Bounds on the charge gap of a 12-site piece of the triangular lattice in the Hubbard model

The sites, with one orbital each, lie on a triangular grid:

   1   2   3
 4       5       6
   7       8   9  10
    11  12

The 14 nearest-neighbour bonds are 1–2–3, 8–9–10, 11–12, 1–4, 2–5, 3–5, 4–7, 5–8, 6–9, 6–10, 7–11 and 8–12. The Hamiltonian is H = −t Σ hᵢⱼ + U Σ nᵢ↑nᵢ↓, where hᵢⱼ = Σσ (c†ᵢσ cⱼσ + h.c.) hops along a bond. Here t = 1 and U = 3, so energies are in units of t.

E(N) is the lowest energy of this finite lattice model with N electrons and any spin. We bound Δ = E(13) + E(11) − 2E(12).

Bounds are rounded outwards (lower ones down, upper ones up). Differences and percentages come from the printed numbers.

The one-electron levels are −2.507, −2.109, −1.693, −1.366, −0.418, −0.045, 0.816, 1 (twice), 1.436, 1.746 and 2.140, so 12 free electrons close a shell below a gap of 0.861. Site by site, the frontier orbitals are (0.40, 0.31, −0.07, −0.30, −0.32, 0.13, −0.41, −0.26, −0.12, 0.13, 0.28, 0.43) at −0.045 and (0.14, 0.33, −0.45, −0.44, 0.04, −0.17, 0.22, 0.09, 0.32, −0.17, 0.26, −0.43) at 0.816.

energy | N = 11 | N = 12 | N = 13 | second difference
free electrons | −16.231 | −16.276 | −15.460 | 0.861
least interaction energy | 0 | 0 | 3 | 3
best determinant found (upper bounds) | −8.937 | −7.319 | −5.246 | 0.455
Lanczos vector (upper bounds) | −10.220 | −8.729 | −6.548 | 0.690

The Lanczos vectors have spins 1/2, 0 and 1/2. To prove Δ > 0, lower bounds on E(11) and E(13) must add up to more than 2×(−8.729) = −17.458. For each N we minimize ⟨H⟩ over moments for which ⟨A†B⟩ is a positive semidefinite matrix and ⟨A†(Σnᵢ − N)⟩ = 0, averaging over the symmetry (6↔10), and verify the dual solution in interval arithmetic. For N = 11 and 13 every multiplet has a member with total Sᶻ = ½, so that is fixed too. Rung 0 draws A and B from 1, cᵢσ, nᵢ, nᵢ↑nᵢ↓, cᵢ↑cᵢ↓ and the spins Sᵢ, and each later rung adds a family, all together with adjoints, spin-rotated images and i ↔ j.

rung | added | most moments | seconds | E(11) ≥ | E(12) ≥ | E(13) ≥ | Δ ≥ | Δ ≤
0 | – | 758 | 0.9 | −16.122 | −15.469 | −12.294 | −10.958 | 14.170
1 | nᵢ↓cᵢ↑ on the 12 sites | 1092 | 1.5 | −11.232 | −10.046 | −7.939 | −1.713 | 3.324
2 | Sᶻᵢcⱼ↑ + S⁻ᵢcⱼ↓ on the 14 bonds | 2590 | 16 | −10.650 | −9.173 | −7.081 | −0.273 | 1.578

No rung decides the sign of Δ, which the trial states put at 0.690. The last brackets on the three energies are 0.430, 0.444 and 0.533 wide, which makes that on Δ 1.851 wide, or 268% of the trial states' |Δ|.

Rung 2 gives these bounds when it is told less about the sector.

rung 2 with | E(11) ≥ | E(12) ≥ | E(13) ≥ | Δ ≥ | Δ ≤
no condition on Sᶻ | −10.707 | −9.173 | −7.114 | −0.363 | 1.578
only ⟨Σnᵢ⟩ = N | −10.707 | −9.173 | −7.114 | −0.363 | 1.578

These are some of the last rung's uncertified moments, with the symmetry-averaged trial states' in brackets.

moment | N = 11 | N = 12 | N = 13
⟨n₁⟩ | 0.995 (0.982) | 1.079 (1.122) | 1.143 (1.157)
⟨n₂⟩ | 0.891 (0.844) | 0.996 (1.015) | 1.056 (1.038)
⟨n₃⟩ | 0.879 (0.844) | 0.951 (0.951) | 1.044 (0.997)
⟨n₄⟩ | 0.978 (0.977) | 1.035 (1.046) | 1.101 (1.089)
⟨n₅⟩ | 0.872 (0.849) | 0.953 (0.943) | 1.049 (1.004)
⟨n₆⟩ | 0.802 (0.812) | 0.925 (0.872) | 1.050 (1.139)
⟨n₇⟩ | 0.983 (0.984) | 1.046 (1.063) | 1.115 (1.108)
Σ⟨nᵢ↑nᵢ↓⟩ | 1.257 (1.426) | 1.601 (1.824) | 2.130 (2.346)

Around other electron numbers, rung 2 gives:

N | E(N) ≥ | E(N) ≤ | Δ ≥ | trial Δ | Δ ≤
8 | −12.596 | −12.402 | – | – | –
9 | −12.331 | −12.044 | −0.302 | 0.264 | 0.838
10 | −11.794 | −11.422 | −0.137 | 0.580 | 1.324
11 | −10.650 | −10.220 | −0.527 | 0.289 | 1.149
12 | −9.173 | −8.729 | −0.273 | 0.690 | 1.578
13 | −7.081 | −6.548 | −0.691 | 0.295 | 1.361
14 | −4.614 | −4.072 | −0.774 | 0.164 | 1.248
15 | −1.837 | −1.432 | −0.439 | 0.488 | 1.298
16 | 1.311 | 1.696 | – | – | –